Two electrons in an elliptic quantum dot in a magnetic field

Two electrons in a trap with frequencies 1 and 3, and a magnetic field of cyclotron frequency 1.5, have the relative Hamiltonian H = p² + ¼[1.5625x² + 9.5625y²] − 0.75L + λ/r on ℝ², in oscillator units, with λ = 2 and L the angular momentum. E₁ ≤ E₂ ≤ … are its singlet levels that are even under inversion.

Bounds, including ρ, are rounded outwards (lower ones down, upper ones up), and the starting bound on E₅ is lowered by a further 0.001. Gaps come from the printed numbers.

At λ = 0 the modes have frequencies ½[√(4² + 1.5²) ∓ √(2² + 1.5²)], so the levels 0.8860(i + ½) + 3.3860(j + ½), with i + j even, begin with 2.1360 at (0, 0), 3.9080 at (2, 0), 5.6800 at (4, 0), 6.4080 at (1, 1) and 7.4520 at (6, 0). The tangent 2/r ≥ 3/1.67 − r²/1.67³ takes 0.8588 off each squared trap frequency, leaving modes 0.3321 and 3.2283. So E₁ ≥ 3.576 from 1.7964 + 0.5 × 0.3321 + 0.5 × 3.2283 and E₂ ≥ 4.240 from 1.7964 + 2.5 × 0.3321 + 0.5 × 3.2283.

Trial functions are rᵏ exp(ilθ) exp(−0.5r²), with θ the angle from the x axis and |l| ≤ k ≤ D, where the two lowest powers of l = 0 enter only as 1 + λr to keep ⟨H²⟩ finite. H sends rᵏ to (l² − k²)rᵏ⁻² + λrᵏ⁻¹ + (2k + 2 − 0.75l)rᵏ + (1.390625 − 2 cos²θ)rᵏ⁺², and between l = −2, 0 and 2, cos²θ has diagonal 1/2, 1/2, 1/2 and couplings 1/4 and 1/4.

Levels rise with λ, and if Eₙ₊₁ ≥ ρ, a state with mean η < ρ and variance σ² proves Eₙ ≥ η − σ²/(ρ − η). So start from E₅ ≥ 7.451, and raise λ while the Ritz value of E₄ (D = 28) stays under that.
λ | Ritz values just below η | η − σ²/(ρ − η) | from here on
1.4 | 3.80, 5.08, 6.50 | 7.3969 − (5.2×10⁻⁶)/(7.451 − 7.3969) | E₄ ≥ 7.396

At λ = 2, take ρ = 7.396. On the lowest three Ritz vectors, each negative eigenvalue μ of H − ρ against (H − ρ)² gives one of Lehmann's lower bounds ρ + 1/μ, from E₃ down. E₁'s gap is relative to its Coulomb shift 2.12.
D | functions | E₃ | E₂ | E₁ | σ² for E₁ | gap | time
4 | 12 | [5.20, 8.00] | [4.09, 6.07] | ≤ 4.355 | 0.41 | – | 10 ms
6 | 24 | [5.54, 7.57] | [4.24, 5.76] | ≤ 4.284 | 0.16 | – | 20 ms
8 | 40 | [5.66, 7.22] | [4.26, 5.63] | [−0.26, 4.27] | 0.051 | 214% | 20 ms
12 | 84 | [6.07, 6.92] | [5.469, 5.557] | [4.2554, 4.2572] | 0.0035 | 0.085% | 40 ms
16 | 144 | [6.73, 6.87] | [5.5478, 5.5509] | [4.256835, 4.256890] | 0.00016 | 0.0026% | 80 ms
24 | 312 | [6.85986, 6.86062] | [5.5504985, 5.5505053] | [4.256880437, 4.256880500] | 1.9×10⁻⁷ | 3.0×10⁻⁶% | 0.21 s
Neither 3.9080 nor 4.240 could have served as Temple's ρ for E₁. E₁'s trial state has weights 0.0021, 0.0409, 0.5333, 0.3144, 0.0863, 0.0186, 0.0035, 0.0006, 0.0001 in l = −4, −2, 0, 2, 4, 6, 8, 10, 12, and under 0.0001 in each other l.